The lowest band of an electron near a hard edge in a stepped magnetic field

H = −∂²/∂x² + (−i∂/∂y − A(x))² acts in the continuum half-plane, with ψ = 0 at x = 0. The field B = A′ is 0 for 0 < x < 1.5 and 1 for x > 1.5, and A(0) = 0. Enclose E, the bottom of the spectrum.

Bounds are rounded outwards (lower ones down, upper ones up), and the least values of G and the parabolas' minima are rounded down. Gaps come from the printed numbers.

Here A = 0 and x − 1.5 in turn. For ψ = e^(iky)f(x), the potential for f is (A − k)², with lowest level E(k). The commutator of the two velocities gives H ≥ B ≥ 0. Keeping some kinetic energy, H ≥ −0.4375∂²/∂x² + 0.75B, a potential with steps 0 and 0.75 whose spectrum starts above 0.683.

From above, take f = 4x − x² on 0 < x < 4, and 0 elsewhere.
x | ∫f² | ∫f′² | ∫Af² | ∫A²f²
0 to 1.5 | 1503/160 | 21/2 | 0 | 0
1.5 to 4 | 2375/96 | 65/6 | 8125/384 | 68125/2688
The best k is ⟨A⟩ ≈ 0.6199, with energy 0.6250 + 0.7425 − 0.3843, so E ≤ 0.984.

At k = 0.6, for any continuous F, expanding ∫(f′ + Ff)² ≥ 0 bounds E(k) by the least of G = F′ − F² + (A − 0.6)².
x | F | G | least
0 to 0.25 | −2 + 4.28x | 0.64 + 17.12x − 18.3184x² | 0.640
0.25 to 0.5 | −1.22 + 1.16x | 0.0316 + 2.8304x − 1.3456x² | 0.655
0.5 to 0.75 | −0.98 + 0.68x | 0.0796 + 1.3328x − 0.4624x² | 0.630
0.75 to 1 | −0.86 + 0.52x | 0.1404 + 0.8944x − 0.2704x² | 0.659
1 to 1.25 | −0.74 + 0.4x | 0.2124 + 0.592x − 0.16x² | 0.644
1.25 to 1.5 | −0.69 + 0.36x | 0.2439 + 0.4968x − 0.1296x² | 0.662
1.5 to 1.75 | −0.93 + 0.52x | 4.0651 − 3.2328x + 0.7296x² | 0.642
1.75 to 2 | −1.14 + 0.64x | 3.7504 − 2.7408x + 0.5904x² | 0.630
2 to 2.25 | −1.3 + 0.72x | 3.44 − 2.328x + 0.4816x² | 0.640
2.25 to 2.5 | −1.39 + 0.76x | 3.2379 − 2.0872x + 0.4224x² | 0.659
2.5 to 2.75 | −1.39 + 0.76x | 3.2379 − 2.0872x + 0.4224x² | 0.659
2.75 to 3 | −1.28 + 0.72x | 3.4916 − 2.3568x + 0.4816x² | 0.652
3 to 3.25 | −0.92 + 0.6x | 4.1636 − 3.096x + 0.64x² | 0.635
3.25 to 3.5 | −0.27 + 0.4x | 4.7371 − 3.984x + 0.84x² | 0.661
above 3.5 | −2.37 + x | −0.2069 + 0.54x | 1.683
So E(0.6) ≥ 0.630, against an uncertified estimate of 0.882. That is weaker than the commutator bound.

Outside −2.5 ≤ k ≤ 2.5, |A − k| ≥ 2.5 for 0 ≤ x ≤ 1.5. Any zero of A − k then has 2.5 magnetic lengths of uniform field on each side. Cut out with Neumann ends, that oscillator starts above 0.98|B|, and the potential is higher everywhere else, so E(k) ≥ 0.98. In between, E(k) − k² is a minimum of functions linear in k, so it's concave and lies above its chords. Fine step potentials bound E(k) at each node:
k | E(k) ≥ | parabola below E back to the last node (rounded) | its minimum
−2.5 | 8.070 | – | –
0.3 | 0.913 | k² − 0.3561k + 0.9298 | 0.898 at 0.18
0.5 | 0.883 | k² − 0.9500k + 1.1080 | 0.882 at 0.48
0.6 | 0.882 | k² − 1.1100k + 1.1880 | 0.879 at 0.56
0.7 | 0.887 | k² − 1.2500k + 1.2720 | 0.881 at 0.63
0.79 | 0.895 | k² − 1.401111k + 1.377778 | 0.886 at 0.701
1 | 0.923 | k² − 1.6567k + 1.5797 | 0.893 at 0.83
1.3 | 0.962 | k² − 2.1700k + 2.0930 | 0.915 at 1.09
1.7 | 0.990 | k² − 2.9300k + 3.0810 | 0.934 at 1.47
2.1 | 0.998 | k² − 3.7800k + 4.5260 | 0.953 at 1.89
2.5 | 0.999 | k² − 4.5975k + 6.2428 | 0.958 at 2.30
The weakest stretch, 0.5 to 0.6, gives E ≥ 0.879.

Finite elements at k = 0.571 give E ≤ 0.881888. Adding nodes where the bound is weakest, with each E(k) bounded to five places:
nodes | weakest k | lower | gap/max abs(B) | seconds
2 | 0.71 | −2.3 | 3.2 | 0.5
4 | 1.72 | 0.39 | 0.49 | 0.9
7 | 2.09 | 0.834 | 0.048 | 1
11 | 0.56 | 0.8803 | 0.0016 | 2
16 | 0.57 | 0.881827 | 6.1e-5 | 3
With 16 nodes, the parabolas stay above the unrounded upper bound outside [0.56, 0.6], so any minimizing k lies there.

At k = 0.571, ⟨x⟩ ≈ 1.96, ⟨(A − k)²⟩ ≈ 0.324 and E″ ≈ 0.71, and the regions hold 0.2720 and 0.7280 of the state (uncertified). The band dips at least 0.118 below the bulk Landau level 1.